# A lower bound from separate bonds, with squares for the couplings between them: one C–H σ bond and one C–O σ bond of dioxirane

Dioxirane (CH₂O₂, SMILES C1OO1, with its heavy atoms numbered from the left). Bond lengths in Å: C–O2 1.36; C–H5 1.09. We keep 4 electrons in 4 atom-centred combinations of RHF/6-31G* orbitals, and freeze the other 20. They are 1 = sp(C→O2), 2 = sp(O2→C), 3 = sp(C→H5), 4 = s(H5). Only the Coulomb integrals (pp|qq) and the larger exchange integrals (pq|pq) are kept, and the mean field of the others is included in h.

H = Σ h_pq E_pq + ½ Σ (pq|rs) (E_pq E_rs − δ_qr E_ps), where E_pq = a†_p↑ a_q↑ + a†_p↓ a_q↓. It is defined by these rounded integrals, in units of 5 millihartree, with h_pq = h_qp and (pq|rs) = (qp|rs) = (rs|pq). Any others are zero.
h11 = −388, h22 = −423, h33 = −399, h44 = −303, h12 = −86, h13 = −10, h14 = −4, h23 = −10, h24 = −8, h34 = −83
(11|11) = 149, (11|22) = 104, (11|33) = 128, (11|44) = 75, (22|22) = 204, (22|33) = 77, (22|44) = 53, (33|33) = 167, (33|44) = 101, (44|44) = 161
(13|13) = 13

Proved bounds are rounded outwards, the gaps between them come from the printed numbers, and a number after “at most” is rounded up. Means, estimates and other approximate numbers below are rounded one at a time, so a list of them can miss its exact total in the last digit, and one that shows as zero may just be small. The bounds and gains that are used to compare choices come from unrounded coefficients, so a proof with rounded ones can differ from them. Choices that are combined are tuned again together, so their gains do not simply add.

The aim is to bound the lowest energy E of 4 electrons from below, while solving nothing larger than two orbitals. Write E12 for E_pq with p = 1 and q = 2, n1 = E11, T12 = E12 + E21, d1 = n1 (n1 − 1)/2 for double occupation, and |X|² = X†X.

An exchange integral K = (pq|pq) contributes −½ K n_p n_q − 2K S_p·S_q + K P_pq to H, where S_p is the spin in orbital p and P_pq = (E_pq² + E_qp²)/2 moves a pair. Between fragments, count its first term as part of the Coulomb repulsion.

## Choosing the fragments

Keep together pairs of orbitals that form bonds in the Hartree–Fock state, and give each fragment the number of electrons that it has there, rounded:
A: orbitals 1 and 2, joined by h12 = −86, with two electrons
B: orbitals 3 and 4, joined by h34 = −83, with two electrons
Solving each bond in the mean field of the rest gives occupations near m = (0.7, 1.3, 1.1, 0.9). The potential that these put on each orbital from the other fragments is (201.15, 132.4, 185.15, 121.4). Measure each fragment's excess of electrons Q, and each bond's dipole D, from them:
QA = n1 + n2 − 2, QB = n3 + n4 − 2
DA = (n1 − n2)/2 + 0.3, DB = (n3 − n4)/2 − 0.1

Then, with the mean field's double counting as the constant,
H = −312.925 + HA + HB + W − 10 T13 − 4 T14 − 10 T23 − 8 T24 − 26 S1·S3 + 13 P13
HA = −186.85 n1 − 290.6 n2 + 149 d1 + 204 d2 + 104 n1 n2 − 86 T12
HB = −213.85 n3 − 181.6 n4 + 167 d3 + 161 d4 + 101 n3 n4 − 83 T34
W = 81.625 QA QB + 35.25 QA DB + 33.25 QB DA + 22.5 DA DB

## A trial state

Each bond's lowest singlet comes from a 3 × 3 matrix. With the electrons created in the order of their orbitals, up before down, the fragments' states are close to
φA = 24|20⟩ + 43|↑↓⟩ − 43|↓↑⟩ + 50|02⟩, with ⟨HA⟩ ≈ −523.78 and ⟨DA²⟩ ≈ 0.37
φB = 48|20⟩ + 50|↑↓⟩ − 50|↓↑⟩ + 36|02⟩, with ⟨HB⟩ ≈ −433.65 and ⟨DB²⟩ ≈ 0.41
From the unrounded means, their product Φ has an energy of about −1270.34. Mixing in a little of what the couplings do to it, in amounts that are tuned numerically with the whole of H, gives
ψ = (1 − 0.05 DA DB + 0.02 E13 + 0.02 E31 + 0.02 E32 + 0.01 E42) Φ
and summing exactly over its determinants shows that E ≤ −1270.57.

## A first bound

Each T lies between −2 and 2, so the hops between fragments contribute at least −64. Each P_pq − 2 S_p·S_q is at least −1, as its two parts act on different occupations, so the exchange contributes at least −13. W has only cross terms, and since 2xy ≥ −x² − y², it becomes a sum of squares once enough of each Q² and D² is added. What is added is subtracted from that fragment's Hamiltonian. The amounts are tuned numerically. A Q² costs nothing so long as the fragment still prefers its own number of electrons, but a D² costs its mean value, so the tuning keeps those small.

Completing squares exactly, with the last Q eliminated, confirms that
W + 100.1 QA² + 94.1 QB² + 16.8 DA² + 16.3 DB² ≥ 0.
Subtract from each fragment's Hamiltonian all the terms that were added for it to complete squares, and also μQ, with μ = −30, which changes nothing as the Q add up to zero. Its lowest levels with each number of electrons, rounded down, are then these.

| fragment | 0 | 1 | 2 | 3 | 4 |
| --- | --- | --- | --- | --- | --- |
| A | −461.92 | −472.47 | −530.37 | −495.64 | −527.82 |
| B | −436.57 | −410.32 | −440.42 | −379.31 | −375.47 |

Adding the lowest of each gives E ≥ −312.925 − 64 − 13 − 530.37 − 440.42 = −1360.715.

The lower bound is at most 90.15 below the upper bound. Evaluating each nonnegative part in ψ shows where that slack lies.

| part | slack |
| --- | --- |
| the bound on the hops | 63.82 |
| the bound on the exchange | 13.00 |
| the quadratic form | 12.61 |
| fragment A, above its lowest level | 0.43 |
| fragment B, above its lowest level | 0.27 |
| rounding of the total and of the rows above | 0.02 |

## What to improve

The couplings lower the energy from Φ to ψ by only about 0.23, as they act at second order, while this bound pays for them at first order. The cure is to use squares whose large part gives zero on Φ.

For the hops, it may help to use each bond's bonding and antibonding orbitals, which are nearly full and nearly empty unless the bond is stretched. Name them after the bond, with a star for antibonding. Before normalizing, simple ones are
A = (3, 4) and A* = (4, −3) on orbitals 1 and 2, with ⟨nA*⟩ ≈ 0.02 in φA
B = (1, 1) and B* = (1, −1) on orbitals 3 and 4, with ⟨nB*⟩ ≈ 0.02 in φB
Between the normalized orbitals, the hops are
−(114/√50) T(A, B) − (26/√50) T(A, B*) − (2/√50) T(A*, B) − (18/√50) T(A*, B*)

With the best coefficients, better squares would gain this much (computed, not proved).

| better squares for | gain |
| --- | --- |
| the hops as they stand | 38.84 |
| the hops in terms of bonding and antibonding orbitals | 62.48 |
| the exchange | 10.66 |
| the dipoles | 12.49 |

Combined with the exchange and the dipoles, the two ways of treating the hops would gain about 68.26 and 87.13 in all, when tuned together. Treat the hops in terms of bonding and antibonding orbitals, the exchange and the dipoles.

Besides rounding, two things can make a proof fall short: its tuning leaves safety margins, and it doesn't split a coupling between two fragments if either unrounded part would be under a fifth of it.

## Squares for the hops that Pauli's principle blocks

A hop τ T between two nearly full orbitals p and q can hardly act. Summing over spin, |α a_p† − τ a_q†|²/α = τ T_pq + α (2 − n_p) + (τ²/α)(2 − n_q), in which both new terms nearly vanish on Φ. Between two nearly empty orbitals, use |α a_p + τ a_q|²/α in the same way. With α tuned, and rounding up,
−(114/√50) T(A, B) + 19.3(2 − nA) + 13.47(2 − nB) ≥ 0
−(18/√50) T(A*, B*) + 2.9 nA* + 2.24 nB* ≥ 0

## Squares for the charge transfer

Let [Q > 0] and [Q < 0] project on too many and too few electrons in the fragment of orbital p. Removing an electron from p either starts from Q > 0 or ends at Q < 0, so, summing over spin,
|α a_p [Q > 0] + τ a_q|²/α + |α′ a_p† [Q < 0] − τ a_q†|²/α′ = τ T_pq + α n_p [Q > 0] + (τ²/α) n_q + α′ (2 − n_p) [Q < 0] + (τ²/α′)(2 − n_q).
The terms with α and α′ act only on ionized fragments, whose levels have room to come down. A hop's coefficient can be split into a part τ for each of its ends, to use the room in both fragments. With tuned values, and rounding up,
−(17/√50) T(A, B*) + 5.9 nA [QA > 0] + 0.98 nB* + 61(2 − nA) [QA < 0] + 0.1(2 − nB*) ≥ 0
−(9/√50) T(A, B*) + 30 nB* [QB > 0] + 0.06 nA + 3.6(2 − nB*) [QB < 0] + 0.45(2 − nA) ≥ 0
−(2/√50) T(A*, B) + 1.1 nB [QB > 0] + 0.08 nA* + 6.5(2 − nB) [QB < 0] + 0.02(2 − nA*) ≥ 0

## Squares for the exchange

The spin S_p of one orbital in a bond turns the bond's singlet into its triplet. So does the anti-Hermitian spin current S_pq − S_qp, where S_pq = ½ a_p† σ a_q with σ the Pauli matrices. A combination Y of the two annihilates the singlet if, apart from its sign, the current's coefficient is the covalent amplitude divided by the sum of the ionic ones. Rounding that gives
Y1 = S1 − 0.58(S12 − S21)
Y3 = S3 − 0.6(S34 − S43)

For a spin S_r in another fragment, summing over components, |α Y_p + ½ τ S_r|²/α = τ S_p·S_r + α |Y_p|² + (τ²/4α) S_r², and α can grow until an excited level of p's fragment comes down to its ground state. With tuned values, and rounding up,
−11 S1·S3 + 67|Y1|² + 0.46 S3² ≥ 0
−15 S1·S3 + 87|Y3|² + 0.65 S1² ≥ 0

Removing a pair from orbital p, with b_p = a_p↓ a_p↑, either starts from Q > 0 in its fragment or ends at Q < −1. With brackets for the projectors on these, and e_p = 1 − n_p + d_p for an empty orbital, the squares |α b_p [Q > 0] + τ b_q|²/α + |α′ b_p† [Q < −1] + τ b_q†|²/α′ give, after rounding up,
5 P13 + 59 d1 [QA > 0] + 0.43 d3 + 61 e1 [QA < −1] + 0.41 e3 ≥ 0
8 P13 + 58 d3 [QB > 0] + 1.11 d1 + 132 e3 [QB < −1] + 0.49 e1 ≥ 0

## Squares for the dispersion

Give half of each product of two dipoles to each of its bonds. The terms of W with a dipole are then Σ D V, where the fields are
VA = 33.25 QB + 11.25 DB
VB = 35.25 QA + 11.25 DA
D doesn't vanish on a bond's state φ, but the anti-Hermitian current E_pq − E_qp excites φ in nearly the same way. So R = D + y (E_pq − E_qp) nearly annihilates it, when y minimizes the length of Rφ:
RA = DA − 0.39(E12 − E21), with ⟨|RA|²⟩ ≈ 0.003 in φA
RB = DB − 0.41(E34 − E43), with ⟨|RB|²⟩ ≈ 0.001 in φB
The current drops out of the cross term of the square w |R + V/2w|² = w |R|² + D V + V²/4w, because it commutes with V. That replaces D V by −V²/4w, a polarization energy, and subtracts w |R|² from the bond's Hamiltonian. So w can grow until that brings one of the bond's other levels down to φ. Tuning all the coefficients together gives w = 56.4 for A and w = 58.4 for B. What is left of W is its terms with two Q, which we call W′.

## The improved bound

Completing squares exactly, with the last Q eliminated, confirms that
W′ − VA²/225.6 − VB²/233.6 + 62.6 QA² + 52.4 QB² + 0.8 DA² + 0.9 DB² ≥ 0.
Subtract from each fragment's Hamiltonian all the terms that were added for it to complete squares, and also μQ, with μ = −21, which changes nothing as the Q add up to zero. Its lowest levels with each number of electrons, rounded down, are then these.

| fragment | 0 | 1 | 2 | 3 | 4 |
| --- | --- | --- | --- | --- | --- |
| A | −520.58 | −521.25 | −525.47 | −523.75 | −477.44 |
| B | −431.95 | −433.95 | −435.17 | −432.18 | −354.17 |

Adding the lowest of each gives E ≥ −312.925 − 525.47 − 435.17 = −1273.565.

The lower bound is at most 3.00 below the upper bound. Evaluating each nonnegative part in ψ shows where that slack lies.

| part | slack |
| --- | --- |
| the squares for T(A, B) | 0.72 |
| the squares for T(A, B*) | 0.20 |
| the squares for T(A*, B) | 0.03 |
| the squares for T(A*, B*) | 0.10 |
| the squares for S1·S3 | 0.49 |
| the squares for P13 | 0.48 |
| the square with RA | 0.29 |
| the square with RB | 0.12 |
| the quadratic form | 0.25 |
| fragment A, above its lowest level | 0.13 |
| fragment B, above its lowest level | 0.20 |
| rounding of the total and of the rows above | −0.01 |

## Result

So, rounding outwards, −1273.57 ≤ E ≤ −1270.57 is proved for this Hamiltonian. The window is 3.00 wide (about 15 millihartree). Diagonalizing in floating point gives E ≈ −1270.83, which isn't part of the proof.

# The same method for one C–H σ bond and one C–O σ bond of dioxirane with its C–H5 bond stretched to 1.40 Å

Dioxirane (CH₂O₂, SMILES C1OO1, with its heavy atoms numbered from the left), with its C–H5 bond stretched from 1.09 to 1.40 Å. Bond lengths in Å: C–O2 1.36. We keep 4 electrons in 4 atom-centred combinations of RHF/6-31G* orbitals, and freeze the other 20. They are 1 = sp(C→O2), 2 = sp(O2→C), 3 = sp(C→H5), 4 = s(H5). Only the Coulomb integrals (pp|qq) and the larger exchange integrals (pq|pq) are kept, and the mean field of the others is included in h.

H = Σ h_pq E_pq + ½ Σ (pq|rs) (E_pq E_rs − δ_qr E_ps), where E_pq = a†_p↑ a_q↑ + a†_p↓ a_q↓. It is defined by these rounded integrals, in units of 5 millihartree, with h_pq = h_qp and (pq|rs) = (qp|rs) = (rs|pq). Any others are zero.
h11 = −374, h22 = −418, h33 = −377, h44 = −287, h12 = −86, h13 = −11, h14 = −1, h23 = −8, h24 = −5, h34 = −52
(11|11) = 150, (11|22) = 104, (11|33) = 123, (11|44) = 65, (22|22) = 204, (22|33) = 75, (22|44) = 48, (33|33) = 153, (33|44) = 85, (44|44) = 147
(13|13) = 12

The aim is to bound the lowest energy E of 4 electrons from below, while solving nothing larger than two orbitals.

## Choosing the fragments

Keep together pairs of orbitals that form bonds in the Hartree–Fock state, and give each fragment the number of electrons that it has there, rounded:
A: orbitals 1 and 2, joined by h12 = −86, with two electrons
B: orbitals 3 and 4, joined by h34 = −52, with two electrons
Solving each bond in the mean field of the rest gives occupations near m = (0.7, 1.3, 1.1, 0.9). The potential that these put on each orbital from the other fragments is (187.2, 125.7, 179.4, 107.9). Measure each fragment's excess of electrons Q, and each bond's dipole D, from them:
QA = n1 + n2 − 2, QB = n3 + n4 − 2
DA = (n1 − n2)/2 + 0.3, DB = (n3 − n4)/2 − 0.1

Then, with the mean field's double counting as the constant,
H = −294.45 + HA + HB + W − 11 T13 − T14 − 8 T23 − 5 T24 − 24 S1·S3 + 12 P13
HA = −186.8 n1 − 292.3 n2 + 150 d1 + 204 d2 + 104 n1 n2 − 86 T12
HB = −197.6 n3 − 179.1 n4 + 153 d3 + 147 d4 + 85 n3 n4 − 52 T34
W = 76.25 QA QB + 39.5 QA DB + 29.5 QB DA + 25 DA DB

## A trial state

Each bond's lowest singlet comes from a 3 × 3 matrix. With the electrons created in the order of their orbitals, up before down, the fragments' states are close to
φA = 24|20⟩ + 42|↑↓⟩ − 42|↓↑⟩ + 50|02⟩, with ⟨HA⟩ ≈ −525.86 and ⟨DA²⟩ ≈ 0.38
φB = 41|20⟩ + 50|↑↓⟩ − 50|↓↑⟩ + 33|02⟩, with ⟨HB⟩ ≈ −368.76 and ⟨DB²⟩ ≈ 0.35
From the unrounded means, their product Φ has an energy of about −1189.07. Mixing in a little of what the couplings do to it, in amounts that are tuned numerically with the whole of H, gives
ψ = (1 − 0.07 DA DB + 0.02 E13 + 0.04 E31 + 0.03 E32 + 0.02 E42) Φ
and summing exactly over its determinants shows that E ≤ −1189.65.

## A first bound

Each T lies between −2 and 2, so the hops between fragments contribute at least −50. Each P_pq − 2 S_p·S_q is at least −1, as its two parts act on different occupations, so the exchange contributes at least −12.

Completing squares exactly, with the last Q eliminated, confirms that
W + 103.7 QA² + 74.5 QB² + 17.4 DA² + 19.4 DB² ≥ 0.
Subtract from each fragment's Hamiltonian all the terms that were added for it to complete squares, and also μQ, with μ = −37, which changes nothing as the Q add up to zero. Its lowest levels with each number of electrons, rounded down, are then these.

| fragment | 0 | 1 | 2 | 3 | 4 |
| --- | --- | --- | --- | --- | --- |
| A | −490.37 | −484.43 | −532.64 | −494.69 | −530.57 |
| B | −372.20 | −357.41 | −375.98 | −339.78 | −337.60 |

Adding the lowest of each gives E ≥ −294.45 − 50 − 12 − 532.64 − 375.98 = −1265.07.

The lower bound is at most 75.42 below the upper bound.

| part | slack |
| --- | --- |
| the bound on the hops | 49.43 |
| the bound on the exchange | 12.01 |
| the quadratic form | 13.10 |
| fragment A, above its lowest level | 0.33 |
| fragment B, above its lowest level | 0.54 |
| rounding of the total and of the rows above | 0.01 |

## What to improve

The couplings lower the energy from Φ to ψ by only about 0.58, as they act at second order, while this bound pays for them at first order.

For the hops, it may help to use each bond's bonding and antibonding orbitals, which are nearly full and nearly empty unless the bond is stretched. Before normalizing, simple ones are
A = (3, 4) and A* = (4, −3) on orbitals 1 and 2, with ⟨nA*⟩ ≈ 0.01 in φA
B = (1, 1) and B* = (1, −1) on orbitals 3 and 4, with ⟨nB*⟩ ≈ 0.05 in φB
Between the normalized orbitals, the hops are
−(88/√50) T(A, B) − (42/√50) T(A, B*) − (9/√50) T(A*, B) − (31/√50) T(A*, B*)

With the best coefficients, better squares would gain this much (computed, not proved).

| better squares for | gain |
| --- | --- |
| the hops as they stand | 30.15 |
| the hops in terms of bonding and antibonding orbitals | 46.75 |
| the exchange | 9.72 |
| the dipoles | 13.09 |

Combined with the exchange and the dipoles, the two ways of treating the hops would gain about 58.62 and 71.16 in all, when tuned together. Treat the hops in terms of bonding and antibonding orbitals, the exchange and the dipoles.

## Squares for the hops that Pauli's principle blocks

With α tuned, and rounding up,
−(88/√50) T(A, B) + 16.3(2 − nA) + 9.51(2 − nB) ≥ 0
−(31/√50) T(A*, B*) + 5.66 nA* + 3.4 nB* ≥ 0

## Squares for the charge transfer

With tuned values, and rounding up,
−(25/√50) T(A, B*) + 9 nA [QA > 0] + 1.39 nB* + 57(2 − nA) [QA < 0] + 0.22(2 − nB*) ≥ 0
−(17/√50) T(A, B*) + 38 nB* [QB > 0] + 0.16 nA + 4.1(2 − nB*) [QB < 0] + 1.41(2 − nA) ≥ 0
−(2/√50) T(A*, B) + 4.8 nA* [QA > 0] + 0.02 nB + 1.1(2 − nA*) [QA < 0] + 0.08(2 − nB) ≥ 0
−(7/√50) T(A*, B) + 1.9 nB [QB > 0] + 0.52 nA* + 15(2 − nB) [QB < 0] + 0.07(2 − nA*) ≥ 0

## Squares for the exchange

The spin S_p of one orbital in a bond turns the bond's singlet into its triplet. So does the anti-Hermitian spin current S_pq − S_qp, where S_pq = ½ a_p† σ a_q with σ the Pauli matrices. A combination Y of the two annihilates the singlet if, apart from its sign, the current's coefficient is the covalent amplitude divided by the sum of the ionic ones. Rounding that gives
Y1 = S1 − 0.57(S12 − S21)

With tuned values, and rounding up,
−24 S1·S3 + 88|Y1|² + 1.64 S3² ≥ 0

Removing a pair from orbital p, with b_p = a_p↓ a_p↑, either starts from Q > 0 in its fragment or ends at Q < −1. With brackets for the projectors on these, and e_p = 1 − n_p + d_p for an empty orbital, the squares |α b_p [Q > 0] + τ b_q|²/α + |α′ b_p† [Q < −1] + τ b_q†|²/α′ give
12 P13 + 87 d1 [QA > 0] + 1.66 d3 + 106 e1 [QA < −1] + 1.36 e3 ≥ 0

## Squares for the dispersion

The terms of W with a dipole are then Σ D V, where the fields are
VA = 29.5 QB + 12.5 DB
VB = 39.5 QA + 12.5 DA
D doesn't vanish on a bond's state φ, but the anti-Hermitian current E_pq − E_qp excites φ in nearly the same way. So R = D + y (E_pq − E_qp) nearly annihilates it, when y minimizes the length of Rφ:
RA = DA − 0.4(E12 − E21), with ⟨|RA|²⟩ ≈ 0.003 in φA
RB = DB − 0.37(E34 − E43), with ⟨|RB|²⟩ ≈ 0.001 in φB
Tuning all the coefficients together gives w = 43.1 for A and w = 68 for B.

## The improved bound

Completing squares exactly, with the last Q eliminated, confirms that
W′ − VA²/172.4 − VB²/272 + 47.3 QA² + 58.1 QB² + DA² + 1.4 DB² ≥ 0.
Subtract from each fragment's Hamiltonian all the terms that were added for it to complete squares, and also μQ, with μ = −35, which changes nothing as the Q add up to zero. Its lowest levels with each number of electrons, rounded down, are then these.

| fragment | 0 | 1 | 2 | 3 | 4 |
| --- | --- | --- | --- | --- | --- |
| A | −520.93 | −523.61 | −527.48 | −526.70 | −438.65 |
| B | −362.28 | −370.37 | −372.01 | −370.71 | −367.58 |

Adding the lowest of each gives E ≥ −294.45 − 527.48 − 372.01 = −1193.94.

The lower bound is at most 4.29 below the upper bound.

| part | slack |
| --- | --- |
| the squares for T(A, B) | 0.71 |
| the squares for T(A, B*) | 0.46 |
| the squares for T(A*, B) | 0.14 |
| the squares for T(A*, B*) | 0.25 |
| the squares for S1·S3 | 0.81 |
| the squares for P13 | 0.57 |
| the square with RA | 0.25 |
| the square with RB | 0.13 |
| the quadratic form | 0.36 |
| fragment A, above its lowest level | 0.40 |
| fragment B, above its lowest level | 0.21 |

## Result

So −1193.94 ≤ E ≤ −1189.65 is proved for this Hamiltonian. The window is 4.29 wide (about 21 millihartree). Diagonalizing in floating point gives E ≈ −1189.88, which isn't part of the proof.

# The same method for one C–H σ bond and one C–O σ bond of dioxirane with its C–H5 bond stretched to 2.25 Å

Dioxirane (CH₂O₂, SMILES C1OO1, with its heavy atoms numbered from the left), with its C–H5 bond stretched from 1.09 to 2.25 Å. Bond lengths in Å: C–O2 1.36. We keep 4 electrons in 4 atom-centred combinations of RHF/6-31G* orbitals, and freeze the other 20. They are 1 = sp(C→O2), 2 = sp(O2→C), 3 = sp(C→H5), 4 = s(H5). Only the Coulomb integrals (pp|qq) and the larger exchange integrals (pq|pq) are kept, and the mean field of the others is included in h.

H = Σ h_pq E_pq + ½ Σ (pq|rs) (E_pq E_rs − δ_qr E_ps), where E_pq = a†_p↑ a_q↑ + a†_p↓ a_q↓. It is defined by these rounded integrals, in units of 5 millihartree, with h_pq = h_qp and (pq|rs) = (qp|rs) = (rs|pq). Any others are zero.
h11 = −348, h22 = −409, h33 = −328, h44 = −237, h12 = −86, h13 = −9, h14 = 1, h23 = −4, h34 = −19
(11|11) = 151, (11|22) = 105, (11|33) = 114, (11|44) = 47, (22|22) = 204, (22|33) = 73, (22|44) = 39, (33|33) = 128, (33|44) = 57, (44|44) = 122
(13|13) = 10

The aim is to bound the lowest energy E of 4 electrons from below, while solving nothing larger than two orbitals.

## Choosing the fragments

Keep together pairs of orbitals that form bonds in the Hartree–Fock state, and give each fragment the number of electrons that it has there, rounded:
A: orbitals 1 and 2, joined by h12 = −86, with two electrons
B: orbitals 3 and 4, joined by h34 = −19, with two electrons
Solving each bond in the mean field of the rest gives occupations near m = (0.7, 1.3, 1, 1). The potential that these put on each orbital from the other fragments is (156, 112, 171.2, 83.6). Measure each fragment's excess of electrons Q, and each bond's dipole D, from them:
QA = n1 + n2 − 2, QB = n3 + n4 − 2
DA = (n1 − n2)/2 + 0.3, DB = (n3 − n4)/2

Then, with the mean field's double counting as the constant,
H = −254.8 + HA + HB + W − 9 T13 + T14 − 4 T23 − 20 S1·S3 + 10 P13
HA = −192 n1 − 297 n2 + 151 d1 + 204 d2 + 105 n1 n2 − 86 T12
HB = −156.8 n3 − 153.4 n4 + 128 d3 + 122 d4 + 57 n3 n4 − 19 T34
W = 67 QA QB + 48 QA DB + 22 QB DA + 28 DA DB

## A trial state

Each bond's lowest singlet comes from a 3 × 3 matrix. With the electrons created in the order of their orbitals, up before down, the fragments' states are close to
φA = 24|20⟩ + 42|↑↓⟩ − 42|↓↑⟩ + 50|02⟩, with ⟨HA⟩ ≈ −535.00 and ⟨DA²⟩ ≈ 0.38
φB = 22|20⟩ + 50|↑↓⟩ − 50|↓↑⟩ + 22|02⟩, with ⟨HB⟩ ≈ −270.19 and ⟨DB²⟩ ≈ 0.16
From the unrounded means, their product Φ has an energy of about −1059.98. Mixing in a little of what the couplings do to it, in amounts that are tuned numerically with the whole of H, gives
ψ = (1 − 0.08 DA DB + 0.04 E13 + 0.06 E31 + 0.03 E32) Φ
and summing exactly over its determinants shows that E ≤ −1060.84.

## A first bound

Each T lies between −2 and 2, so the hops between fragments contribute at least −28. Each P_pq − 2 S_p·S_q is at least −1, as its two parts act on different occupations, so the exchange contributes at least −10.

Completing squares exactly, with the last Q eliminated, confirms that
W + 104.5 QA² + 47.2 QB² + 15.5 DA² + 27.8 DB² ≥ 0.
Subtract from each fragment's Hamiltonian all the terms that were added for it to complete squares, and also μQ, with μ = −42, which changes nothing as the Q add up to zero. Its lowest levels with each number of electrons, rounded down, are then these.

| fragment | 0 | 1 | 2 | 3 | 4 |
| --- | --- | --- | --- | --- | --- |
| A | −503.40 | −494.69 | −541.02 | −502.39 | −538.40 |
| B | −272.80 | −270.33 | −276.09 | −257.50 | −247.20 |

Adding the lowest of each gives E ≥ −254.8 − 28 − 10 − 541.02 − 276.09 = −1109.91.

The lower bound is at most 49.07 below the upper bound.

| part | slack |
| --- | --- |
| the bound on the hops | 26.66 |
| the bound on the exchange | 10.02 |
| the quadratic form | 10.47 |
| fragment A, above its lowest level | 0.41 |
| fragment B, above its lowest level | 1.51 |

## What to improve

The couplings lower the energy from Φ to ψ by only about 0.86, as they act at second order, while this bound pays for them at first order.

For the hops, it may help to use each bond's bonding and antibonding orbitals, which are nearly full and nearly empty unless the bond is stretched. Before normalizing, simple ones are
A = (3, 4) and A* = (4, −3) on orbitals 1 and 2, with ⟨nA*⟩ ≈ 0.01 in φA
B = (1, 1) and B* = (1, −1) on orbitals 3 and 4, with ⟨nB*⟩ ≈ 0.26 in φB
Between the normalized orbitals, the hops are
−(40/√50) T(A, B) − (46/√50) T(A, B*) − (20/√50) T(A*, B) − (28/√50) T(A*, B*)

With the best coefficients, better squares would gain this much (computed, not proved).

| better squares for | gain |
| --- | --- |
| the hops as they stand | 18.53 |
| the hops in terms of bonding and antibonding orbitals | 23.13 |
| the exchange | 8.29 |
| the dipoles | 11.11 |

Combined with the exchange and the dipoles, the two ways of treating the hops would gain about 40.61 and 43.29 in all, when tuned together. Treat the hops in terms of bonding and antibonding orbitals, the exchange and the dipoles.

## Squares for the hops that Pauli's principle blocks

With α tuned, and rounding up,
−(40/√50) T(A, B) + 16(2 − nA) + 2(2 − nB) ≥ 0
−(28/√50) T(A*, B*) + 10 nA* + 1.57 nB* ≥ 0

Bond B doesn't fit that premise well: 2 − nB and nB* both have a mean of about 0.26 in Φ, so its terms don't nearly vanish, and its squares, though still valid, can leave more slack.

## Squares for the charge transfer

With tuned values, and rounding up,
−(30/√50) T(A, B*) + 12 nA [QA > 0] + 1.5 nB* + 46(2 − nA) [QA < 0] + 0.4(2 − nB*) ≥ 0
−(16/√50) T(A, B*) + 18 nB* [QB > 0] + 0.29 nA + 2.4(2 − nB*) [QB < 0] + 2.14(2 − nA) ≥ 0
−(12/√50) T(A*, B) + 13 nA* [QA > 0] + 0.23 nB + 7.1(2 − nA*) [QA < 0] + 0.41(2 − nB) ≥ 0
−(8/√50) T(A*, B) + 2.2 nB [QB > 0] + 0.59 nA* + 8.3(2 − nB) [QB < 0] + 0.16(2 − nA*) ≥ 0

## Squares for the exchange

The spin S_p of one orbital in a bond turns the bond's singlet into its triplet. So does the anti-Hermitian spin current S_pq − S_qp, where S_pq = ½ a_p† σ a_q with σ the Pauli matrices. A combination Y of the two annihilates the singlet if, apart from its sign, the current's coefficient is the covalent amplitude divided by the sum of the ionic ones. Rounding that gives
Y1 = S1 − 0.57(S12 − S21)

With tuned values, and rounding up,
−20 S1·S3 + 65|Y1|² + 1.54 S3² ≥ 0

Removing a pair from orbital p, with b_p = a_p↓ a_p↑, either starts from Q > 0 in its fragment or ends at Q < −1. With brackets for the projectors on these, and e_p = 1 − n_p + d_p for an empty orbital, the squares |α b_p [Q > 0] + τ b_q|²/α + |α′ b_p† [Q < −1] + τ b_q†|²/α′ give
10 P13 + 35 d1 [QA > 0] + 2.86 d3 + 51 e1 [QA < −1] + 1.97 e3 ≥ 0

## Squares for the dispersion

The terms of W with a dipole are then Σ D V, where the fields are
VA = 22 QB + 14 DB
VB = 48 QA + 14 DA
D doesn't vanish on a bond's state φ, but the anti-Hermitian current E_pq − E_qp excites φ in nearly the same way. So R = D + y (E_pq − E_qp) nearly annihilates it, when y minimizes the length of Rφ:
RA = DA − 0.4(E12 − E21), with ⟨|RA|²⟩ ≈ 0.003 in φA
RB = DB − 0.22(E34 − E43), with ⟨|RB|²⟩ ≈ 0.000 in φB
Tuning all the coefficients together gives w = 46.8 for A and w = 59.6 for B.

## The improved bound

Completing squares exactly, with the last Q eliminated, confirms that
W′ − VA²/187.2 − VB²/238.4 + 60.6 QA² + 29.8 QB² + 1.8 DA² + 2 DB² ≥ 0.
Subtract from each fragment's Hamiltonian all the terms that were added for it to complete squares, and also μQ, with μ = −45, which changes nothing as the Q add up to zero. Its lowest levels with each number of electrons, rounded down, are then these.

| fragment | 0 | 1 | 2 | 3 | 4 |
| --- | --- | --- | --- | --- | --- |
| A | −530.58 | −535.22 | −537.40 | −535.43 | −466.54 |
| B | −238.19 | −273.06 | −274.52 | −272.51 | −221.46 |

Adding the lowest of each gives E ≥ −254.8 − 537.4 − 274.52 = −1066.72.

The lower bound is at most 5.88 below the upper bound.

| part | slack |
| --- | --- |
| the squares for T(A, B) | 0.70 |
| the squares for T(A, B*) | 1.02 |
| the squares for T(A*, B) | 0.70 |
| the squares for T(A*, B*) | 0.54 |
| the squares for S1·S3 | 1.01 |
| the squares for P13 | 0.43 |
| the square with RA | 0.21 |
| the square with RB | 0.21 |
| the quadratic form | 0.57 |
| fragment A, above its lowest level | 0.33 |
| fragment B, above its lowest level | 0.16 |

## Result

So −1066.72 ≤ E ≤ −1060.84 is proved for this Hamiltonian. The window is 5.88 wide (about 29 millihartree). Diagonalizing in floating point gives E ≈ −1061.03, which isn't part of the proof.